Delsarte–Yudin and Cohn–Woo three-point bounds for 12 particles on the sphere S³ with the Yukawa repulsion exp(−3r)/r

N = 12 classical particles lie on the unit sphere in ℝ⁴, and r is the chord between two. The energy E sums exp(−3r)/r over all 66 pairs, and E₀ is its minimum.

Bounds are rounded outwards (lower ones down, upper ones up). The percentages that pairs and triples leave or close come from the printed bounds.

Write exp(−3r)/r as f(t), with t = x·y = 1 − r²/2. The zonal polynomials of S³ are P₁ = t, P₂ = (4t² − 1)/3, P₃ = 2t³ − t, P₄ = (16t⁴ − 12t² + 1)/5, … By the addition theorem, each structure factor S_k = 1 + (1/6) Σ_pairs P_k(t) is a sum of squares. For h = Σ c_k P_k,
E = 72 c₀ − 6 h(1) + Σ_pairs (f − h) + 6 Σ_(k≥1) c_k S_k,
so E₀ ≥ 72 c₀ − 6 h(1) if h ≤ f and c₁, c₂, … ≥ 0.

Where should h touch f? The uniform moments are ⟨t^j⟩ = 0, 1/4, 0, 1/8, … If S₁ to S_m vanished, a particle's 11 partners would have Σ t^j = 12⟨t^j⟩ − 1 = −1, 2, −1, 1/2, … up to j = m. Rule m, the Gauss or Radau quadrature for these sums, puts w partners at each root t of a polynomial. As f's derivatives are nonnegative, its Hermite interpolant there is an h ≤ f. Each has c_k ≥ 0, and proves E₀ ≥ 6 Σ w f. The last column is the rule's own 1 + Σ w P_(m+1)(t), which no real configuration can make negative. All entries are calculated from the unrounded t and w.
m | polynomial | t (w) | f(t) | lower bound | S_(m+1)
1 | 11t + 1 | −1/11 (11) | 0.008056 | 0.531 | −2.5
2 | (t + 1)(10t − 1) | −1 (1.91), 1/10 (9.09) | 0.001239, 0.01332 | 0.740 | −1.8
3 | 7t² + 3t − 1 | −0.649 (3.94), 0.220 (7.06) | 0.002371, 0.01890 | 0.8567 | 0.69
At m = 4 the rule needs w = −3.0 at t = −1. Rule 3 has S₅ = 2.9, S₆ = 0.81, S₇ = −0.27, S₈ = 1.2, S₉ = 1.2. Imposing S_k ≥ 0 up to k = 16 gives 0.86090.

For an explicit h of degree 3, round the nodes to −0.6, −0.6, 0.2, 0.2 (doubled where h is tangent). Calculated unrounded and shown to 6 decimals, f's divided differences are
order 0: 0.002611, 0.002611, 0.017779, 0.017779
order 1: 0.005194, 0.01896, 0.053279
order 2: 0.017208, 0.042898
order 3: 0.032112
h = 0.002611 + 0.005194(t + 0.6) + 0.017208(t + 0.6)² + 0.032112(t + 0.6)²(t − 0.2)
= 0.00961 + 0.029697t + 0.04932t² + 0.032112t³
= 0.02194 + 0.045753 P₁ + 0.03699 P₂ + 0.016056 P₃.
Here f − h = (t + 0.6)²(t − 0.2)² f⁽⁴⁾(ξ)/24 ≥ 0, h(1) = 0.120739 and E₀ ≥ 0.855.

Could real particles follow rule 3? Call its shells A, B. The polynomials ℓ_a = Σ ℓ_ak P_k that are 1 on shell a and 0 on the others are 0.2534 − 1.1508 P₁, 0.7466 + 1.1508 P₁. Sums of their products would be uniform averages, so a pair in shell c, at t, would carry 12 Σ ℓ_ak ℓ_bk P_k(t)/n_k − ℓ_a(1)δ_bc − ℓ_b(1)δ_ac triangles with the other sides a and b, where n_k = 1, 4 counts harmonics. The table uses the unrounded t and ℓ.
ab on c | Gram determinant | count
AA on A | −0.809 | −0.012
AB on A | 0.295 | 2.95
BB on A | 0.419 | 4.111
AA on B | 0.295 | 1.645
AB on B | 0.419 | 2.293
BB on B | 0.876 | 3.769
The count is negative for AA on A. About one particle, each of its B partners would see others at azimuthal cosines −0.733 (×2.293), 0.18 (×3.769), so (from the unrounded values) their structure factors on S² would start 0, 0, 0.3, 1.11, 3.02, 0.02, −0.16, first negative at k = 7.

For three distinct particles x, y, z let u = x·y, v = x·z, p = y·z − uv and q = (1 − u²)(1 − v²). The zonal polynomials of the azimuths about x become Q₀ = 1, Q₁ = p, Q₂ = (3p² − q)/2, Q₃ = (5p³ − 3pq)/2, Q₄ = (35p⁴ − 30p²q + 3q²)/8, Q₅ = (63p⁵ − 70p³q + 15pq²)/8, … Averaged over triples, M_k[i, j] = 10⟨u^i v^j Q_k⟩ + ⟨u^(i+j) (1 − u²)^k⟩ is positive semidefinite, by the same addition theorem, and the Gram determinant requires q ≥ p². A semidefinite program adds this up to total degree D, and interval arithmetic verifies its bound.
D | moments | nearest shells t (w) with w > 0.06, uncertified | lower bound | seconds
6 | 22 | −0.68 (3.3), −0.37 (0.8), 0.23 (6.8) | no gain | 0.1
8 | 40 | −0.67 (3.4), −0.32 (0.7), 0.23 (6.8) | 0.86143 | 0.3
10 | 66 | −0.69 (3), −0.47 (1), −0.11 (0.4), 0.23 (6.4), 0.34 (0.3) | 0.86421 | 0.3
12 | 101 | −0.77 (1.3), −0.62 (2), −0.33 (1), 0.14 (0.7), 0.24 (6) | 0.86633 | 1.6
14 | 146 | …, −0.63 (2), −0.37 (1.1), −0.13 (0.2), 0.22 (3.6), 0.26 (3.1) | 0.86645 | 11
16 | 203 | …, −0.51 (1.5), −0.26 (0.4), −0.01 (0.3), 0.23 (5.5), 0.29 (1) | 0.867006 | 18

The best of 1000 numerical descents has, numerically, the same distances around every particle. Its pairs lie at t = −0.744 (×12), −0.512 (×12), 0.024 (×6), 0.232 (×12), 0.256 (×24), where f = 0.001974, 0.003120, 0.01082, 0.01960, 0.02110 (at the unrounded t). Its verified energy gives 0.867006 ≤ E₀ ≤ 0.867705. Pairs alone leave 0.78% of the upper bound. Triples close 0% of that at D = 6, 7.8% at D = 8, 48.6% at D = 10, 79.8% at D = 12, 81.6% at D = 14 and 89.7% at D = 16, leaving 0.081%.

At D = 12 the gain over pairs (uncertified) falls to 41% without M₁, 18% without M₂, 92% without M₃ and 22% without M₄. It stays above 95% without any one of q ≥ p², M₀ and M₅. These tests don't cover the other constraints. At D = 16, S₁ to S₇ are 0, 0.0028, 0.0015, 0.86, 2.6, 0.92, 0.15 in the relaxed optimum (where 0 means under 10⁻⁴) and 0, 0.0023, 0, 0.87, 2.6, 0.90, 0.17 in the trial. On the trial, the certificate's slack comes from M₄ (58%), penalized triangles (20%), M₂ (10%), M₃ (6%) and smaller terms (6%). No pair's slack can exceed the gap, so interval bounds on it show that a ground state has every r in [0.56, 0.7] or [0.79, 2].